Spectral gap of a quantum graph with 14 vertices and 22 wires

The wires are AB, BC, BE, BJ, CE, DG, DI, HI, JL of length 1; AD, AM, BG, CF, EN, FI, FK, GH, HK, HM, IJ, KL, LM of length 2. The Hamiltonian is −d²/dx², with ψ continuous and outgoing slopes that add up to zero at each vertex, so λ₁ = 0. Bound the gap λ₂. How far does it rise when two vertices are merged?

Bounds are rounded outwards (lower ones down, upper ones up). Percentages and ratios come from the printed bounds.

Cutting EN disconnects the graph, so rearrangement compares it only with an interval of the same length 35 (Nicaise): λ₂ ≥ π²/1225 ≥ 0.00805.

From above, take ψ linear on each wire, with A = 1, B = 3, C = 5, D = −1, E = 7, F = 0, G = −1, H = −3, I = −2, J = 0, K = −3, L = −2, M = −3, N = 12.

wire | ℓ | ∫ψ′² | ∫ψ | ∫ψ²
AB | 1 | 4 | 2 | 13/3
AD | 2 | 2 | 0 | 2/3
AM | 2 | 8 | −2 | 14/3
BC | 1 | 4 | 4 | 49/3
BE | 1 | 16 | 5 | 79/3
BG | 2 | 8 | 2 | 14/3
BJ | 1 | 9 | 3/2 | 3
CE | 1 | 4 | 6 | 109/3
CF | 2 | 25/2 | 5 | 50/3
DG | 1 | 0 | −1 | 1
DI | 1 | 1 | −3/2 | 7/3
EN | 2 | 25/2 | 19 | 554/3
FI | 2 | 2 | −2 | 8/3
FK | 2 | 9/2 | −3 | 6
GH | 2 | 2 | −4 | 26/3
HI | 1 | 1 | −5/2 | 19/3
HK | 2 | 0 | −6 | 18
HM | 2 | 0 | −6 | 18
IJ | 2 | 2 | −2 | 8/3
JL | 1 | 4 | −1 | 4/3
KL | 2 | 1/2 | −5 | 38/3
LM | 2 | 1/2 | −5 | 38/3
all | 35 | 195/2 | 7/2 | 390

With its mean removed, λ₂ ≤ (195/2)/(390 − (7/2)²/35) = 1950/7793 ≤ 0.2503.

On all such functions, ∫ψ′² − 0.24∫ψ² has the diagonal (1.6, 4.02, 2.18, 2.18, 2.18, 1.02, 1.6, 1.94, 2.52, 2.18, 1.02, 1.6, 1.02, 0.34) and the off-diagonals −1.04 for ℓ = 1 and −0.58 for ℓ = 2. Of its pivots 1.60, 3.34, 1.86, 1.92, 0.834, 0.617, 0.463, 1.21, −5.08, 3.28, 0.939, 1.21, 0.930, 0.019, one is negative, so these functions' gap exceeds 0.24. The rest of a general ψ vanishes at the vertices, adds its energy without a cross term, and costs at least π²/4. By Cauchy–Schwarz, 1/λ₂ ≤ 1/0.24 + 4/π², so λ₂ ≥ 0.2187. Dividing the wires into equal elements, the same two arguments give:

length | nodes | lower | upper | width/upper | time
1 | 27 | 0.2308 | 0.2364 | 2.4% | 2 ms
1/2 | 62 | 0.2315 | 0.2330 | 0.64% | 4 ms
1/4 | 132 | 0.23176 | 0.23211 | 0.15% | 20 ms
1/8 | 272 | 0.231808 | 0.231894 | 0.037% | 60 ms

On a wire of length ℓ, a solution of energy k² is fixed by its end values, which allows an exact count. The number of levels below k² is Σ⌊kℓ/π⌋ plus the number of negative Gaussian pivots of the vertex matrix with diagonal Σ cot kℓ and off-diagonals −1/sin kℓ.

Here every kℓ is below π, so only the pivots count.

k | pivots, A to N | count
0.48148 | 3.31, 6.94, 3.85, 3.97, 1.72, 1.23, 0.877, 2.31, −13.9, 6.59, 1.88, 2.46, 1.85, 5.0×10⁻⁶ | 1
0.48149 | 3.31, 6.94, 3.85, 3.97, 1.72, 1.23, 0.877, 2.31, −13.9, 6.59, 1.88, 2.46, 1.85, −5.5×10⁻⁵ | 2

The count alone gives 0.2318229 ≤ λ₂ ≤ 0.2318327, and its lower bound is 29 times the first one.

Merging is one constraint, so the new gap lies between λ₂ and λ₃. The same count gives λ₃ ≤ 0.3507, and is repeated for seven of the 91 pairs, starting where the trial ψ differs most.

merged | trial ψ at its vertices | new λ₂ ≥ | new λ₂ ≤ | change of midpoint
H with N | −3, 12 | 0.34797 | 0.34798 | +50%
B with N | 3, 12 | 0.29204 | 0.29205 | +26%
A with E | 1, 7 | 0.28408 | 0.28409 | +23%
A with K | 1, −3 | 0.24175 | 0.24176 | +4.3%
J with K | 0, −3 | 0.24212 | 0.24213 | +4.4%
G with K | −1, −3 | 0.23652 | 0.23653 | +2.0%
G with L | −1, −2 | 0.23421 | 0.23422 | +1.0%

Among these, the largest rise is 50%, for H with N.